The monomer–dimer gas on a two-dimensional net with coordination 3, 4 and 5

The infinite net has sites A to E in each cell (r₁,r₂). The bonds are A–A(0,1), A–B, A–C(−1,0), B–D, B–D(0,−1), C–E, C–E(0,−1), D–D(0,1), D–E, E–E(0,1) and their translates, where a bare letter means cell 0. Dimers cover bonds, no two sharing a site, with activity z = 1/4. Bound the pressure p = lim (ln Z)/N per site.

Bounds are rounded outwards (lower ones down, upper ones up). Gaps and percentages come from the printed numbers.

By Heilmann–Lieb the matching polynomial's roots are real, with squares x ≤ 4(5 − 1) = 16. So p is the mean of g(x) = ½ ln(1 + (1/4)x), whose derivatives alternate in sign. By Godsil, ⟨xᵏ⟩ counts closed walks of length 2k on the tree of self-avoiding paths.

From A, the paths of 1, 2, … steps number 4, 10, 30, 98, 298, and the closed walks of 2, 4, … steps 4, 4² + 2×3 + 2×2 = 26, 4³ + 2×4×10 + 2×3² + 2×2² + 30 = 200, then 1698 and 15448.
From B or C, the paths of 1, 2, … steps number 3, 11, 34, 100, 284, and the closed walks of 2, 4, … steps 3, 3² + 3 + 2×4 = 20, 3³ + 2×3×11 + 3² + 2×4² + 34 = 168, then 1572 and 15652.
From D or E, the paths of 1, 2, … steps number 5, 16, 46, 130, 356, and the closed walks of 2, 4, … steps 5, 5² + 2×2 + 3×4 = 41, 5³ + 2×5×16 + 2×2² + 3×4² + 46 = 387, then 3909 and 41069.
With two rings of 3 bonds per cell, the mean first departs from that on the tree of all non-reversing paths at k = 3: 1322/5 − 6×2/5 = 262.

For k = 0, 1, …, the moments mₖ = ⟨xᵏ⟩ begin 1, 4, 148/5, 262, 2532, 25778, 271526, 14641934/5. The means of (16 − x)xᵏ begin 12, 172/5, 1058/5, 1660, 14734, 140922.

A Gauss, Radau or Lobatto rule replaces the spectrum by a few weighted nodes with the same moments up to order K, fixing none, one or both ends of x's range as nodes. The others are the roots of a polynomial that is orthogonal under the weight which vanishes at those ends. The rule integrates a Hermite interpolant of g, whose remainder has one sign, so rules with a node at 0 give lower bounds and the others upper bounds.
K = 1: Lobatto gives (3/4) g(0) + (1/4) g(16), so p ≥ 0.201.
   Gauss gives g(4), so p ≤ 0.347.
K = 2: Radau gives (17/37) g(0) + (20/37) g(37/5), so p ≥ 0.283.
   Radau gives (180/197) g(43/15) + (17/197) g(16) ≈ 0.2469 + 0.0694, so p ≤ 0.317.
K = 3: Lobatto gives 0.4005 g(0) + 0.5678 g(529/86) + 0.03170 g(16) ≈ 0 + 0.2644 + 0.0255, so p ≥ 0.2899.
   Gauss, from the roots of 170x² − 1795x + 2148, gives 0.6639 g(1.376) + 0.33612 g(9.1829) ≈ 0.09814 + 0.20043, so p ≤ 0.2986.
K = 4: Radau, from the roots of 1074x² − 14830x + 39395, gives 0.3012 g(0) + 0.4738 g(3.590) + 0.2250 g(10.22) ≈ 0 + 0.1517 + 0.1427, so p ≥ 0.2944.
   Radau, from the roots of 8474x² − 79006x + 77059, gives 0.60629 g(1.1067) + 0.38163 g(8.2166) + 0.01208 g(16) ≈ 0.07405 + 0.21305 + 0.00972, so p ≤ 0.2969.
K = 5: Lobatto, from the roots of 77059x² − 972460x + 2263215, gives 0.2765 g(0) + 0.453667 g(3.07809) + 0.26541 g(9.5416) + 0.004446 g(16) ≈ 0 + 0.129456 + 0.161830 + 0.003578, so p ≥ 0.29486.
   Gauss, from the roots of 59327x³ − 1000240x² + 4087735x − 2287510, gives 0.480021 g(0.662904) + 0.3571322 g(5.374491) + 0.1628466 g(10.82238) ≈ 0.0368042 + 0.1520844 + 0.1066518, so p ≤ 0.29555.
K = 6: Radau, from the roots of 228751x³ − 4539662x² + 25191945x − 33871915, gives 0.2228 g(0) + 0.375121 g(1.98136) + 0.275603 g(6.68522) + 0.126514 g(11.1789) ≈ 0 + 0.075466 + 0.135399 + 0.084360, so p ≥ 0.29522.
   Radau, from the roots of 25029101x³ − 395041410x² + 1473344315x − 720049145, gives 0.45046 g(0.57378) + 0.355219 g(4.83096) + 0.19276134 g(10.378544) + 0.001556 g(16) ≈ 0.030191 + 0.140661 + 0.123314 + 0.001252, so p ≤ 0.29542.

Gaps are relative to the last row's midpoint, p ≈ 0.295, and some odd K are skipped.
K | p ≥ | p ≤ | gap/p
6 | 0.29522 | 0.29542 | 0.068%
7 | 0.295259 | 0.295316 | 0.019%
8 | 0.295289 | 0.295306 | 0.0058%
10 | 0.2952948 | 0.2952965 | 0.00058%
12 | 0.29529540 | 0.29529556 | 5.4×10⁻⁵%
These rules and 15 exact moments took 2 s. The Mayer series begins 1/2 − 37/80 + 131/192 − 633/512 ≈ −0.5165, with growing terms from the second on. Over a range of z, K = 8 gives:
z | p ≥ | p ≤
1/16 | 0.103523 | 0.103524
1/8 | 0.180517 | 0.180519
1/4 | 0.295289 | 0.295306
1/2 | 0.45128 | 0.45155
1 | 0.6464 | 0.6485
5/2 | 0.953 | 0.966

The covered share of the sites is ρ = ⟨zx/(1 + zx)⟩. Its derivatives in x alternate too, and the rules without the top node are Padé approximants. These are the first few.
ρ ≤ 4z/(1 + 4z) = 0.5000
ρ ≥ 20z/(5 + 37z) ≥ 0.3508
ρ ≤ (680z + 2148z²)/(170 + 1795z + 2148z²) ≤ 0.4041
ρ ≥ (21480z + 137648z²)/(5370 + 74150z + 196975z²) ≥ 0.3857
ρ ≤ (1186540z + 11224404z² + 11437550z³)/(296635 + 5001200z + 20438675z² + 11437550z³) ≤ 0.3919
K = 12 gives 0.3903729 ≤ ρ ≤ 0.3903749. The Bethe approximation, which ignores rings, gives p ≈ 0.29577, and that lies 0.16% of p above the upper bound.